N-representability conditions along a potential curve: starting from two C–C π bonds and one unpaired electron of the propargyl radical with its C2–C3 bond stretched to 1.55 Å

We compare three geometries.
A. The propargyl radical (C₃H₃, SMILES C#C[CH2], with its heavy atoms numbered from the left), with its C2–C3 bond stretched from 1.35 to 1.55 Å. It lies in the yz plane. Bond lengths in Å: C1–C2 1.22.
B. The propargyl radical, with its C2–C3 bond stretched from 1.35 to 2.20 Å. It lies in the yz plane. Bond lengths in Å: C1–C2 1.22.
C. The propargyl radical, with its C2–C3 bond stretched from 1.35 to 3.25 Å. It lies in the yz plane. Bond lengths in Å: C1–C2 1.22.

We keep 5 electrons in 5 localized ROHF/cc-pVDZ orbitals of the doublet, and freeze the other 16. Filled in the mean field: 1 = πx(C1–C2), 2 = πy(C1–C2). Half filled: 3 = px(C3). Empty: 4 = πy*(C1–C2), 5 = πx*(C1–C2).

H = Σ h_pq E_pq + ½ Σ (pq|rs)(E_pq E_rs − δ_qr E_ps), where E_pq = a_p†a_q + b_p†b_q, and a and b annihilate up and down electrons. Our bounds are for this finite model, defined by these rounded integrals, with h_pq = h_qp, (pq|rs) = (qp|rs) = (rs|pq) and all others zero. Repulsion integrals under 3 were replaced by their mean field. All energies are in millihartree. H leaves out the nuclear repulsion and the frozen electrons' energy, which change with the geometry, so only the gaps can be compared between geometries. Each integral is given at A/B/C.
h11 = −1958/−1896/−1812, h22 = −1959/−1896/−1812, h33 = −1362/−1165/−1031, h44 = −1632/−1572/−1484, h55 = −1595/−1569/−1484, h13 = 59/34/10, h15 = 83/36/9, h24 = 58/36/9, h35 = 126/46/0
(11|11) = 459/474/474, (11|22) = 429/436/435, (11|33) = 262/185/134, (11|44) = 441/446/445, (11|55) = 468/480/479, (22|22) = 475/476/474, (22|33) = 245/182/133, (22|44) = 483/481/479, (22|55) = 440/446/445, (33|33) = 504/564/584, (33|44) = 260/191/139, (33|55) = 282/195/139, (44|44) = 519/516/515, (44|55) = 470/474/474, (55|55) = 503/514/515
(12|12) = 19/20/20, (13|13) = 31/4/0, (14|14) = 13/13/13, (15|15) = 124/134/133, (24|24) = 135/135/134, (25|25) = 13/13/13, (35|35) = 34/4/0, (45|45) = 20/20/20
(11|13) = −42/−21/−5, (11|15) = −18/0/5, (11|24) = −8/0/4, (11|35) = −39/−15/0, (22|13) = −41/−18/−5, (22|15) = −10/0/4, (22|24) = 0/0/5, (22|35) = −39/−13/0, (33|13) = 61/23/5, (33|15) = −30/−35/−21, (33|24) = −43/−36/−21, (33|35) = 69/30/6, (44|13) = −38/−17/−5, (44|15) = −15/−5/−6, (44|24) = −7/−5/−8, (44|35) = −40/−14/0, (55|13) = −38/−19/−5, (55|15) = −23/−7/−8, (55|24) = −12/−5/−7, (55|35) = −39/−15/0
(12|23) = −4/0/0, (12|34) = −3/0/0, (12|45) = 17/17/17, (13|15) = −30/−9/0, (13|24) = −31/−8/0, (13|35) = 28/3/0, (14|23) = −3/0/0, (14|25) = 13/13/13, (15|24) = 102/107/107, (15|35) = −26/−10/0, (23|45) = −3/0/0, (24|35) = −27/−8/0, (34|45) = −4/0/0

We want one set of conditions that bounds the energy E of the lowest doublet well at all three geometries. Which are needed where? The variational 2-RDM (two-electron reduced density matrix) lower bound, or bootstrap, is a semidefinite program. Its unknowns are the one- and two-body moments (expectation values), and it minimizes ⟨H⟩ under conditions that the true state meets. The moments that it finds, the minimizer, need not be those of any state. They can be taken real, and averaged over spin rotations and the changes of orbitals' signs that leave H unchanged. For an open shell, averaging over rotations makes the program smaller but the bound weaker. We start with the sum rules ⟨N⟩ = 5, ⟨E_pq N⟩ = 5⟨E_pq⟩ and ⟨S²⟩ = ¾, and with ⟨O†O⟩ ≥ 0 for every O that removes two electrons (the P condition), adds two (Q) or moves one (G). At each step we try further conditions, going on to larger ones, up to a limit, if none gains much. We shortlist them by their results, and from that list keep the cheapest that lowers the largest gap at least nine tenths as much as the best.

For orbital 1, say, α1 = a1†a1, β1 = b1†b1, α1′ = 1 − α1, n1 = E11, m1 = 2 − n1, S1 is its spin, and z1, s1 and d1 project on zero, single and double occupation. Numbers are computed in floating point unless they are called proved. Proved bounds are rounded outwards. Unproved energies and gains can be off by 1 in their last digit, as we round them so that they add up. Working uses the printed numbers, an expectation value given without working uses the unrounded moments, and a 0 may be a small number rounded.

The upper bounds come from trial states. Their main configurations are given as the number of electrons in each orbital, with their weights rounded down.
At A, the lowest doublet eigenvector is at −5668.527, with 22100 93.5%, 11111 1.8%, 20120 1.6%, 02102 1.3%, 12101 0.82%, 11210 0.15%.
At B, the lowest doublet eigenvector is at −5432.636, with 22100 94.0%, 11111 2.1%, 20120 1.7%, 02102 1.7%, 00122 0.15%, 02120 0.02%.
At C, the lowest doublet eigenvector is at −5163.712, with 22100 94.1%, 11111 2.2%, 20120 1.7%, 02102 1.6%, 00122 0.15%, 02120 0.03%.

Step 1. P, Q and G leave gaps of 6.499, 2.644 and 2.160.

We look at A. We show a few of the moments, rounded, in units of 10⁻⁴. We mostly pick ones that differ a lot from the trial state's, or that a test below depends on.
moment | meaning | trial state | minimizer
z2 | πy(C1–C2) empty | 185 | 223
m1n5 | holes in πx(C1–C2) times electrons in πx*(C1–C2) | 899 | 1225
S2·S3 | spin correlation of πy(C1–C2) and px(C3) | −1 | 147
S3·S4 | spin correlation of px(C3) and πy*(C1–C2) | 0 | 99
S3·S5 | spin correlation of px(C3) and πx*(C1–C2) | −48 | −196
E51 | an electron from πx(C1–C2) to πx*(C1–C2) | −52 | −61
E51E42 | electrons from πx(C1–C2) to πx*(C1–C2) and from πy(C1–C2) to πy*(C1–C2) | −2589 | −2871
Against the trial state, the minimizer changes the terms of H that move no electrons by +9.69. Among the others, it saves most on moving two electrons from πx(C1–C2) and πy(C1–C2) to πy*(C1–C2) and πx*(C1–C2) (−5.77), then an electron from πx(C1–C2) to πx*(C1–C2) (−5.70), then a pair from πx(C1–C2) to πx*(C1–C2) (−3.37).

To find the numbered tests, we scan thousands of simple inequalities at the minimizer, and pick a few that it breaks, favouring short ones with a large estimated gain.

(1) X = α3 + α5 − α1′ takes integer values, so X(X − 1) ≥ 0.
⟨½X(X − 1)⟩ = ⟨α1′ − α1′α3 − α1′α5 + α3α5⟩ = 377 − 238 − 330 + 104 = −87, which is impossible. The trial state gives 8.9.

(2) W = S2·S4 − 3 S2·S3 vanishes unless πy(C1–C2) has an unpaired electron. If only orbital 4 has one too, W ≥ −¾, and if only 3 has, W ≥ −¾. If both have, W is −½ in the quartet and ½ ± ½√13 in the doublets. So, rounding down, W ≥ −(11/8) s2.
⟨(11/8) s2 + S2·S4 − 3 S2·S3⟩ = (11/8)(215) + (−140) − 3(147) ≈ −285, which is impossible. The trial state gives 156. Mixing in 285/441 ≈ 65% of the trial state would repair it, so alone it can close at most that much of the gap.

We look at B.
moment | meaning | trial state | minimizer
d5 | πx*(C1–C2) doubly occupied | 191 | 217
S3·S4 | spin correlation of px(C3) and πy*(C1–C2) | 0 | 135
S3·S5 | spin correlation of px(C3) and πx*(C1–C2) | −1 | −360
E51² | a pair from πx(C1–C2) to πx*(C1–C2) | −2644 | −2782
E51E42 | electrons from πx(C1–C2) to πx*(C1–C2) and from πy(C1–C2) to πy*(C1–C2) | −2835 | −3057
Against the trial state, the minimizer changes the terms of H that move no electrons by +5.12. Among the others, it saves most on moving two electrons from πx(C1–C2) and πy(C1–C2) to πy*(C1–C2) and πx*(C1–C2) (−4.53), then a pair from πx(C1–C2) to πx*(C1–C2) (−1.85), then a pair from πy(C1–C2) to πy*(C1–C2) (−1.83).

(3) The spin of px(C3) can couple to πx*(C1–C2) only while that holds one electron, and S3·S5 is −¾ in a singlet and ¼ in a triplet. So S3·S5 ≥ −¾ s5.
⟨¾ s5 + S3·S5⟩ = ¾(230) + (−360) = −187.5, which is impossible. The trial state gives 167.

We look at C.
moment | meaning | trial state | minimizer
z1 | πx(C1–C2) empty | 187 | 206
S1·S3 | spin correlation of πx(C1–C2) and px(C3) | 0 | −466
S2·S3 | spin correlation of πy(C1–C2) and px(C3) | 0 | 157
E42² | a pair from πy(C1–C2) to πy*(C1–C2) | −2633 | −2779
E51E42 | electrons from πx(C1–C2) to πx*(C1–C2) and from πy(C1–C2) to πy*(C1–C2) | −2860 | −3062
Against the trial state, the minimizer changes the terms of H that move no electrons by +4.20. Among the others, it saves most on moving two electrons from πx(C1–C2) and πy(C1–C2) to πy*(C1–C2) and πx*(C1–C2) (−4.29), then a pair from πy(C1–C2) to πy*(C1–C2) (−1.95), then a pair from πx(C1–C2) to πx*(C1–C2) (−1.93).

(4) The spin of πx(C1–C2) can't pair fully with px(C3) and πx*(C1–C2) at once. They have spin j ≤ 1, and its product with a spin ½ is at least −(j + 1)/2. So S1·(S3 + S5) ≥ −s1.
⟨s1 + S1·S3 + S1·S5⟩ = 235 + (−466) + (−155) = −386, which is impossible. The trial state gives 78.

Erdahl's T1 condition is ⟨O†O + OO†⟩ ≥ 0 for any sum O of products of three annihilators. The three-body terms cancel. T2 is like T1, but for products of a creator followed by two annihilators. T2′ extends T2 by letting each of its two squares add its own single annihilators, on any of the same orbitals, to O. Braces limit O to some orbitals. Three sets in braces give the orbitals for each of O's three factors. Doublet or quartet limits O to that spin. We can ask that a few orbitals have a positive reduced density matrix, with only the electron numbers and spins that the other orbitals can complete. Its higher moments are new unknowns, shared with any other condition on those orbitals.
A condition's cost is its number of Lagrange multipliers: one for an equation or inequality, and r(r + 1)/2 for each spin block with r rows, which makes 1000 for P, Q and G. Its gain is the rise in the bound when we add it and solve again.
To search for good orbitals for a type of condition, we estimate the gains of many choices at one geometry, solve with up to three of the most promising, and list the best at that geometry. Other candidates may just take the orbitals of a numbered test. In all we solve with 18 conditions, and list 11.
condition | cost | gain at A | gain at B | gain at C | largest gap
(2) alone | 1 | 0.150 | 0.007 | 0.004 | 6.349
T1 on {2,4} | 3 | 0.001 | 0.000 | 0.001 | 6.498
(1) for every choice of orbitals | 10 | 0.901 | 0.059 | 0.044 | 5.598
density matrix of {3,5} | 15 | 0.082 | 0.037 | 0.028 | 6.417
quartet T2 on {1,5}†{1,5}{3,5} | 21 | 1.313 | 0.086 | 0.011 | 5.186
T1 on {2}{2,4}{3,5} | 24 | 1.050 | 0.086 | 0.049 | 5.449
(4) for every choice of orbitals | 30 | 0.090 | 0.051 | 0.007 | 6.409
(2) for every choice of orbitals | 60 | 0.302 | 0.033 | 0.008 | 6.197
T2′ on {3,5} | 81 | 0.066 | 0.032 | 0.028 | 6.433
T1 on {2,4}{2,4}{1,3,5} | 84 | 1.461 | 0.529 | 0.435 | 5.038
density matrix of {1,3,5} | 103 | 2.537 | 0.217 | 0.047 | 3.962
We keep the density matrix of {1,3,5}, and the gaps become 3.962, 2.427 and 2.113.

Step 2. The largest gap is at A.
moment | meaning | trial state | minimizer
m2n4 | holes in πy(C1–C2) times electrons in πy*(C1–C2) | 941 | 1052
S1·S2 | spin correlation of πx(C1–C2) and πy(C1–C2) | −63 | −115
S2·S3 | spin correlation of πy(C1–C2) and px(C3) | −1 | 75
E21² | a pair from πx(C1–C2) to πy(C1–C2) | 79 | 170
E41E52 | electrons from πx(C1–C2) to πy*(C1–C2) and from πy(C1–C2) to πx*(C1–C2) | 528 | 202

(5) X = α2′ + α3 − α4 takes integer values, so X(X − 1) ≥ 0.
⟨½X(X − 1)⟩ = ⟨α4 + α2′α3 − α2′α4 − α3α4⟩ = 321 + 152 − 312 − 175 = −14, which is impossible. The trial state gives 10. So alone it can close at most 14/24 ≈ 58% of the gap.

(6) This tests the amplitude for moving a pair from πx(C1–C2) to πy(C1–C2) with the T1 operators u = a2b2a4 and v = a1b1a4, writing (u,v) for ⟨u†v + vu†⟩.
(u,u) = ⟨α2β2α4 + α2′β2′α4′⟩ = ⟨α4 + α2′β2′ − α2′α4 − β2′α4⟩ = 321 + 204 − 312 − 214 = −1, which is already impossible
(v,v) = ⟨α1β1α4 + α1′β1′α4′⟩ = ⟨α4 + α1′β1′ − α1′α4 − β1′α4⟩ = 321 + 177 − 77 − 124 = 297
(u,v) = ⟨a2†b2†b1a1⟩ = 85
For O = 5u − v, (O,O) = 25(−1) + 297 − 10(85) = −578, which is impossible. The trial state gives 51.

We solve with 24 conditions, and list 11. From a long list like this one we also drop some at random, but never the best of all at that geometry.
condition | cost | gain at A | gain at B | gain at C | largest gap
(6) alone | 1 | 0.110 | 0.007 | 0.000 | 3.852
(5) alone | 1 | 0.087 | 0.005 | 0.000 | 3.875
T1 on {1,2,4} | 37 | 0.553 | 0.122 | 0.083 | 3.409
quartet T2 on {1,2,4} | 45 | 0.429 | 0.064 | 0.039 | 3.533
(6) for every choice of orbitals | 60 | 0.370 | 0.024 | 0.006 | 3.592
quartet T2 on {1,3,4,5}†{1,4}{2,4} | 78 | 0.665 | 0.202 | 0.148 | 3.297
T1 on {2,4}{4,5}{1,4,5} | 101 | 0.864 | 0.532 | 0.534 | 3.098
density matrix of {2,3,4} | 103 | 0.214 | 0.068 | 0.007 | 3.748
T1 on {4}{1,2,3}{1,2,5} | 126 | 0.837 | 0.105 | 0.075 | 3.125
T1 on {1,2,4,5} | 220 | 1.244 | 0.656 | 0.557 | 2.718
T2 on {1,2,3,4,5}†{4}{1,2} | 265 | 1.095 | 0.311 | 0.206 | 2.867
We keep T1 on {1,2,4,5}, and the gaps become 2.718, 1.771 and 1.556.

Step 3. The largest gap is at A.
moment | meaning | trial state | minimizer
z2 | πy(C1–C2) empty | 185 | 206
m2n4 | holes in πy(C1–C2) times electrons in πy*(C1–C2) | 941 | 1023
S1·S2 | spin correlation of πx(C1–C2) and πy(C1–C2) | −63 | −91
S2·S3 | spin correlation of πy(C1–C2) and px(C3) | −1 | 41
E51E42 | electrons from πx(C1–C2) to πx*(C1–C2) and from πy(C1–C2) to πy*(C1–C2) | −2589 | −2772

(7) W = 8 S2·S4 + 5 S1·S2 vanishes unless πy(C1–C2) has an unpaired electron. If only orbital 4 has one too, W ≥ −6, and if only 1 has, W ≥ −15/4. If both have, W is 13/4 in the quartet and −27/4 or ¼ in the doublets. So W ≥ −(27/4) s2.
⟨(27/4) s2 + 8 S2·S4 + 5 S1·S2⟩ = (27/4)(234) + 8(−151) + 5(−91) = −83.5, which is impossible. The trial state gives 15.5.

(8) This tests the spins and occupations of πy(C1–C2), px(C3) and πy*(C1–C2) with the T1 operators u = a2b3a4, v = a2a3b4 and w = b2a3a4.
(u,u) = ⟨α2β3α4 + α2′β3′α4′⟩ = ⟨α2′ − α2′β3 − α2′α4 + β3α4⟩ = 324 − 192 − 306 + 163 = −11, which is already impossible
(v,v) = ⟨α2α3β4 + α2′α3′β4′⟩ = ⟨α2′ − α2′α3 − α2′β4 + α3β4⟩ = 324 − 165 − 205 + 163 = 117
(w,w) = ⟨β2α3α4 + β2′α3′α4′⟩ = ⟨β2′ − β2′α3 − β2′α4 + α3α4⟩ = 324 − 192 − 205 + 174 = 101
(u,v) = ⟨−a3†b4†b3a4⟩ = 11
(u,w) = ⟨−a2†b3†b2a3⟩ = 27
(v,w) = ⟨−a2†b4†b2a4⟩ = −101
For O = 2u − v − w, (O,O) = 4(−11) + 117 + 101 − 4(11) − 4(27) + 2(−101) = −180, which is impossible. The trial state gives 61.

We solve with 24 conditions, and list 12.
condition | cost | gain at A | gain at B | gain at C | largest gap
T1 on {2}{3}{4} | 4 | 0.247 | 0.006 | 0.001 | 2.471
T2′ on {1,2} | 81 | 0.000 | 0.000 | 0.000 | 2.718
density matrix of {2,3,4} | 103 | 0.272 | 0.009 | 0.001 | 2.446
density matrix of {1,2,4} | 103 | 0.172 | 0.025 | 0.048 | 2.546
doublet T1 on {1,3}{2,4}{3,5} | 105 | 0.196 | 0.055 | 0.001 | 2.522
T1 on {3}{2,3,5}{1,2,4,5} | 151 | 0.355 | 0.076 | 0.001 | 2.363
T1 on {1,2,3,4} | 220 | 0.330 | 0.018 | 0.001 | 2.388
T1 on {2,3,4,5} | 220 | 0.321 | 0.041 | 0.001 | 2.397
quartet T2 on {1,2,4,5} | 300 | 0.156 | 0.027 | 0.002 | 2.562
T2′ on {2,3,4} | 606 | 0.188 | 0.005 | 0.001 | 2.530
T2′ on {3,4,5}†{1,2,3}{1,2,3} | 748 | 1.223 | 0.811 | 0.612 | 1.495
all of T1 | 875 | 0.910 | 0.143 | 0.005 | 1.808
We keep T2′ on {3,4,5}†{1,2,3}{1,2,3}, and the gaps become 1.495, 0.960 and 0.944.

Step 4. The largest gap is at A.
moment | meaning | trial state | minimizer
m1n5 | holes in πx(C1–C2) times electrons in πx*(C1–C2) | 899 | 946
S1·S3 | spin correlation of πx(C1–C2) and px(C3) | −37 | −73
S3·S4 | spin correlation of px(C3) and πy*(C1–C2) | 0 | 11
E42² | a pair from πy(C1–C2) to πy*(C1–C2) | −2615 | −2682
E51E42 | electrons from πx(C1–C2) to πx*(C1–C2) and from πy(C1–C2) to πy*(C1–C2) | −2589 | −2684

(9) This tests the amplitude for moving two electrons from πy(C1–C2) and πy*(C1–C2) to πx(C1–C2) and πx*(C1–C2) with the T1 operators u = a1a3a5 and v = a2a3a4.
(u,u) = ⟨α1α3α5 + α1′α3′α5′⟩ = ⟨α1′ − α1′α3 − α1′α5 + α3α5⟩ = 330 − 201 − 268 + 139 = 0
(v,v) = ⟨α2α3α4 + α2′α3′α4′⟩ = ⟨α2′ − α2′α3 − α2′α4 + α3α4⟩ = 306 − 156 − 294 + 161 = 17
(u,v) = ⟨a1†a5†a4a2⟩ = −10
For O = 3u + v, (O,O) = 9(0) + 17 + 6(−10) = −43, which is impossible. The trial state gives 41. So alone it can close at most 43/84 ≈ 51% of the gap.

We solve with 13 conditions, and list 9.
condition | cost | gain at A | gain at B | gain at C | largest gap
(9) alone | 1 | 0.035 | 0.002 | 0.000 | 1.460
(9) with any coefficients | 3 | 0.037 | 0.004 | 0.000 | 1.458
T2′ on {1,2} | 81 | 0.000 | 0.000 | 0.000 | 1.495
T2′ on {2,3,4} | 606 | 0.000 | 0.000 | 0.000 | 1.495
quartet T2 on {1,2,3,4}†{1,3,4,5}{2,3,4,5} | 820 | 0.033 | 0.005 | 0.000 | 1.462
all of T1 | 875 | 0.263 | 0.028 | 0.001 | 1.232
quartet T2 | 1275 | 0.038 | 0.006 | 0.001 | 1.457
all of T2 | 9150 | 0.458 | 0.284 | 0.326 | 1.037
all of T2′ | 10455 | 0.847 | 0.327 | 0.326 | 0.648
We keep all of T2′, and the gaps become 0.648, 0.633 and 0.618.

The non-parallelity error, the largest gap less the smallest, has gone from 4.339 to 0.030. For comparison, P, Q and G would leave 1.855, 1.631 and 1.551 with all of T1 at a cost of 875, or 0.672, 0.635 and 0.618 with all of T2′ at a cost of 10455.

For the member of the multiplet with Sz = S, which S₊ annihilates, instead of the average over rotations, P, Q and G alone would cost 2795 and leave an energy gap of 2.400 at A, 2.161 at B and 2.104 at C.

For the conditions that we kept, the Lagrange multipliers write H as a constant plus terms with nonnegative expectation values (a sum-of-squares certificate, too long to print). Rounding them and the trial states, checking in exact arithmetic and rounding the result outwards proves −5669.176 ≤ E(A) ≤ −5668.527, −5433.269 ≤ E(B) ≤ −5432.635 and −5164.330 ≤ E(C) ≤ −5163.711.
Evaluating the certificate in the trial state shows where the remaining gap at A is, rounded so as to add up: 0.383 in G, 0.010 in the density matrix of {1,3,5} and 0.255 in all of T2′. The other conditions have under 0.001 each.